Temple's bound with a proved gap for a 12-site piece of the triangular lattice in the Hubbard model

The sites, with one orbital each, lie on a triangular grid:

 1   2   3   4   5
   6   7   8   9  10
    11      12

The 21 nearest-neighbour bonds are 1–2–3–4–5, 6–7–8–9–10, 1–6, 2–6, 2–7, 3–7, 3–8, 4–8, 4–9, 5–9, 5–10, 6–11, 7–11, 8–12 and 9–12. The Hamiltonian is H = −t Σ hᵢⱼ + U Σ nᵢ↑nᵢ↓, where hᵢⱼ = Σσ (c†ᵢσ cⱼσ + h.c.) hops along a bond. Here t = 1 and U = 2, so energies are in units of t.

With six electrons and total spin 0, this finite lattice model has 15,730 multiplets, with energies E₀ ≤ E₁ ≤ …. We bound E₀ from both sides, using only products of the Hamiltonian with vectors.

Bounds are rounded outwards: lower ones (including Temple's ρ) down, and upper ones (the mean energies) up. Differences and percentages come from the printed numbers.

Temple's inequality says that a state with mean energy m and variance σ² gives E₀ ≥ m − σ²/(ρ − m), provided that m < ρ ≤ E₁. It follows from ⟨(H − E₀)(H − ρ)⟩ ≥ 0. A Ritz value for E₁ is an upper bound, so it can't serve as ρ. But the repulsion is positive, so no level Eⱼ falls as U grows, and at U = 0 all are known. The one-electron levels are −3.8927, −2.9348, −1.3552, −0.7358, −0.5634, 0.1494, 1, 1.2296, 1.3825, 1.5610, 2.0290 and 2.1305. Listing their occupations from the lowest up, the free singlets begin:

level | occupations | energy
E₀ | 222 | −16.3654
E₁ | 2211 | −15.7460
E₂ | 22101 | −15.5736
E₃ | 2202 | −15.1266
E₄ | 22011 | −14.9542
E₅ | 221001 | −14.8608
E₆ | 22002 | −14.7818
E₇ | 220101 | −14.2414

The free E₁ gives ρ = −15.747, but at U = 2 the best trial state has m = −15.000195, which is above it. So start from E₇ ≥ −14.242 and raise U in steps, with the start and the steps planned from the numerical low spectrum up to the final U. Eⱼ ≥ x means that at most j levels lie below x, so finding i of them in a window under x leaves at most j − i below the window, there and at all larger U. Residuals verify each value to 10⁻⁴ (0.5 s in all, without the planning).

U | known | eigenvalues found below that | conclusion
0.65 | E₇ ≥ −14.242 | −14.2575, −14.3482, −14.4181 | E₄ ≥ −14.419
0.95 | E₄ ≥ −14.419 | −14.4514 | E₃ ≥ −14.452
1.75 | E₃ ≥ −14.452 | −14.4625 | E₂ ≥ −14.463
2 | E₂ ≥ −14.463 | −14.4874 | E₁ ≥ −14.488

So ρ = −14.488 is valid at U = 2, whereas such a chain from E₅ or E₆ is estimated to end near −14.93 or −14.96. The trial states are Lanczos vectors grown from the free ground singlet, which has Σ⟨nᵢ↑nᵢ↓⟩ = 0.036 + 0.053 + 0.079 + 0.041 + 0.105 + 0.111 + 0.072 + 0.123 + 0.104 + 0.087 + 0.012 + 0.009 = 0.832, and so m ≈ −16.3654 + 2×0.832. The tridiagonal matrix begins with −14.70, −6.48, −4.35, −1.36, −1.59 on its diagonal and 1.47, 3.00, 5.49, 6.19 beside it. Lehmann's bound is Temple's for the vector of the same Krylov space that makes it highest. Widths are shares of the 0.299 that m gains in all.

Lanczos steps | m ≥ E₀ | σ² | ρ − m | Temple | width | Lehmann | width
0 | −14.701 | 2.17 | 0.213 | −24.9 | 3411% | −24.9 | 3411%
1 | −14.958 | 0.2645 | 0.470 | −15.53 | 191% | −15.47 | 171%
2 | −14.985 | 0.0855 | 0.497 | −15.16 | 59% | −15.12 | 45%
3 | −14.9938 | 0.0295 | 0.5058 | −15.053 | 20% | −15.033 | 13%
4 | −14.996 | 0.0183 | 0.508 | −15.033 | 12% | −15.015 | 6.4%
6 | −14.99949 | 0.00428 | 0.51149 | −15.0079 | 2.8% | −15.0035 | 1.3%
8 | −15.00006 | 0.000796 | 0.51206 | −15.0017 | 0.55% | −15.00084 | 0.26%
10 | −15.000168 | 0.000141 | 0.512168 | −15.00045 | 0.094% | −15.00032 | 0.051%
12 | −15.000188 | 0.000032 | 0.512188 | −15.000251 | 0.021% | −15.000219 | 0.010%
15 | −15.000195 | 0.0000064 | 0.512195 | −15.000208 | 0.0043% | −15.000200 | 0.0017%

Taking E₀ ≈ −15.000195, after one step the upper bound is off by 0.042 and Temple's by 0.53. The inequality allows the admixed states to sit at ρ, 0.512 above E₀, while their typical excitation energy σ²/(m − E₀) is 0.2645/0.042 ≈ 6.3. Temple's last bound is −15.000208, and Lehmann's best gives −15.000200 ≤ E₀ ≤ −15.000195. This singlet is nondegenerate, with the next at least 0.512195 higher.